Frustrated array of π junctions at offset charge 1/2 on the kagome bilayer: moment bootstrap

On the infinite kagome bilayer (one layer directly above the other), each site has a phase θ and an integer charge n = −i∂/∂θ. A site has 4 in-plane bonds and 1 interlayer bond. With ν = n − 1/2 and θ_ij = θ_i − θ_j,
H = ½ Σ ν_i² + ¼ Σ_in-plane cos θ_ij + ¾ Σ_interlayer cos θ_ij.
Bound the ground-state energy per site, e.

Bounds and proved ranges are rounded outwards (lower ends down, upper ends up). Gaps come from the rounded bounds.

A first lower bound is an uncertainty relation. Let C + iS = −¼ Σ_in-plane exp i(θ − θ_j) − ¾ exp i(θ − θ_interlayer) around a site, so that C² + S² ≤ 49/16. For A = ν − i(1/2)S, A†A ≥ 0 reads ν² ≥ ½C − ¼S². A site's energy is at least ½ν² − ½C ≥ (1/8)C² − ¼C − 49/128, so e ≥ −65/128. Using instead ν² ≥ 1/4 and C ≤ 7/4 gives −3/4.

Trial states give the upper bounds −0.129 from a mean-field product with ⟨n⟩ = 0.50 and |⟨exp iθ⟩| = 0.73; −0.156 from a product of clusters of 4 sites.

The bootstrap works with the moments of a large periodic lattice's ground state, which stays a ground state when averaged over the space group, complex conjugation, the global phase and (θ, ν) → (−θ, −ν). Let 1 be a neighbour of site 0 across an in-plane bond and 2 be a neighbour across an interlayer bond, with a prime for another such neighbour, and average over the choices. Products are Weyl-ordered. Then
e = ½⟨ν²⟩ + ½⟨cos(θ₀ − θ₁)⟩ + (3/8)⟨cos(θ₀ − θ₂)⟩.
Minimizing this under constraints that the ground state obeys gives a lower bound. For any operators O, the matrix ⟨O†O′⟩ is positive (positivity), and ⟨[H, O]⟩ = 0 (stationarity). As no O can lower the energy, the matrix G(O, O′) = ½⟨O†[H, O′] + O′†[H, O]⟩ is positive too (stability). For example,
⟨[H, ν₀ exp i(θ₀ − θ₁)]⟩ = 1/8 + (3/8)⟨cos(θ₁ − θ₁′)⟩ + (3/8)⟨cos(θ₁ − θ₂)⟩ − ⟨ν₀ν₁ cos(θ₀ − θ₁)⟩ + ⟨ν₀² cos(θ₀ − θ₁)⟩ − (1/8)⟨cos(2θ₀ − 2θ₁)⟩ − (3/8)⟨cos(2θ₀ − θ₁ − θ₁′)⟩ − (3/8)⟨cos(2θ₀ − θ₁ − θ₂)⟩ = 0
⟨[H, ν₀ exp i(θ₀ − θ₂)]⟩ = 3/8 + ½⟨cos(θ₁ − θ₂)⟩ − ⟨ν₀ν₂ cos(θ₀ − θ₂)⟩ + ⟨ν₀² cos(θ₀ − θ₂)⟩ − (3/8)⟨cos(2θ₀ − 2θ₂)⟩ − ½⟨cos(2θ₀ − θ₁ − θ₂)⟩ = 0
G(ν, ν) = −½⟨cos(θ₀ − θ₁)⟩ − (3/8)⟨cos(θ₀ − θ₂)⟩
G(exp(iθ), exp(iθ)) = 1/2
G(ν exp(iθ), ν exp(iθ)) = 1/8 + (3/2)⟨ν²⟩ − ½⟨cos(θ₀ − θ₁)⟩ − (3/8)⟨cos(θ₀ − θ₂)⟩
G(exp(iθ), ν exp(iθ)) = 1/4 + ⟨ν²⟩

The first rung is positivity for the operators 1, ν₀, and ν_j and exp ±iθ_0j for the 5 neighbours j of site 0. Later rungs add stationarity and stability, which grow with the moments in use, and these groups of operators (not counting any that the first rung has):
phases (18 operators): exp iθ within two steps
far (48 operators): ν and exp iθ_ij on bonds with an end within one step
two-step (44 operators): exp iθ_ik for two-step paths ijk that contain site 0
doubles (70 operators): exp 2iθ_ij on bonds at site 0, and exp ±i(θ_ji + θ_jk) for paths ijk that contain site 0
kicks (32 operators): exp iθ_i times 1, ν_i, ν_j or exp iθ_ij on the same bonds
currents (20 operators): ν_i exp ±iθ_ij there
integers: ⟨O†N(N − 1)O′⟩ is positive for phase factors O, as N = n₀ or n₀ + n_j is a whole number
Each dual certificate is checked in interval arithmetic. Its residual is controlled by a priori bounds from ⟨ν²⟩ ≤ 2.1, which holds because e is at most the energy of n = 0.

Each row keeps the earlier constraints. Where there was a choice, the first column shows the gap that each candidate would leave, and the best was taken. Gaps to −0.156 are relative to the best trial state's gain over the state n = 0, which is 1/8 + 0.156 = 0.281.
gap if added | added | moments | largest matrix | e ≥ | gap | seconds (other candidates excluded)
– | first rung | 17 | 17 | −0.301 | 52% | 0.01
phases 52%, far 49%, two-step 40%, doubles 33%, kicks 31%, currents 31%, integers 51%, stationarity 52%, stability 52% | kicks | 55 | 32 | −0.244 | 31% | 0.03
phases 30%, far 30%, two-step 30%, doubles 30%, currents 31%, integers 31%, stationarity 31%, stability 31% | phases | 86 | 44 | −0.239 | 30% | 0.04
far 29%, two-step 29%, doubles 28%, currents 29%, integers 28%, stationarity 29%, stability 28% | doubles | 328 | 87 | −0.235 | 28% | 0.2
far 27%, two-step 27%, currents 24%, integers 27%, stationarity 28%, stability 27% | currents | 345 | 107 | −0.224 | 24% | 0.3
far 22%, two-step 22%, integers 22%, stationarity 24%, stability 23% | integers | 403 | 107 | −0.217 | 22% | 0.4
far 20%, two-step 19%, stationarity 21%, stability 21% | two-step | 957 | 151 | −0.209 | 19% | 2
far 18%, stationarity 19%, stability 19% | far | 1219 | 195 | −0.207 | 18% | 3
stationarity 17%, stability 18% | stationarity | 1219 | 195 | −0.205 | 17% | 4
– | stability | 1840 | 195 | −0.204 | 17% | 14
The last rung has 112 stationarity equations. Its gap is 21% without currents, 20% without integers, 19% without doubles, 19% without two-step, 18% without far, 18% without stationarity and still 17% without any one of stability, kicks or phases.

Some optimal moments of the first and last rungs follow. They are uncertified, and quantities at an optimum use their unrounded values. Extremizing a moment on the last rung, with the energy held below the best trial state's, proves a range for it. A dash marks a first-rung moment that isn't in e, or a range that wasn't calculated.
moment | first rung | last rung | proved range
⟨ν²⟩ | 0.23 | 0.36 | 0.30 to 0.51
⟨cos(θ₀ − θ₁)⟩ | −0.35 | −0.29 | −0.33 to −0.15
⟨cos(θ₀ − θ₂)⟩ | −0.64 | −0.64 | −0.68 to −0.46
⟨ν₀ν₁⟩ | – | −0.025 | –
⟨cos(2θ₀ − 2θ₁)⟩ | – | −0.060 | –
At the last optimum, G(exp(iθ), ν exp(iθ))² ≤ G(exp(iθ), exp(iθ)) G(ν exp(iθ), ν exp(iθ)) reads 0.614² ≤ 0.500 × 1.06. In all, −0.204 ≤ e ≤ −0.156. Fitted to the last rung's moments, the operator A ≈ ν₀ + 0.24i Σ_in-plane sin θ_0j + 0.66i Σ_interlayer sin θ_0j + 0.029i Σ_in-plane sin 2θ_0j + 0.11i Σ_interlayer sin 2θ_0j has ⟨A†A⟩ = 0.025 before rounding, against 0.36 for its first term alone, so its square is a nearly tight constraint.

With kicks, phases, doubles, currents and integers added, at other Josephson couplings:
factor | e ≥ | trial state's e | ⟨ν²⟩
1/4 | 0.053 | 0.071 | 0.249 to 0.332
1/2 | −0.030 | 0.005 | 0.24 to 0.44
2 | −0.638 | −0.565 | 0.29 to 0.91
4 | −1.589 | −1.491 | 0.44 to 1.36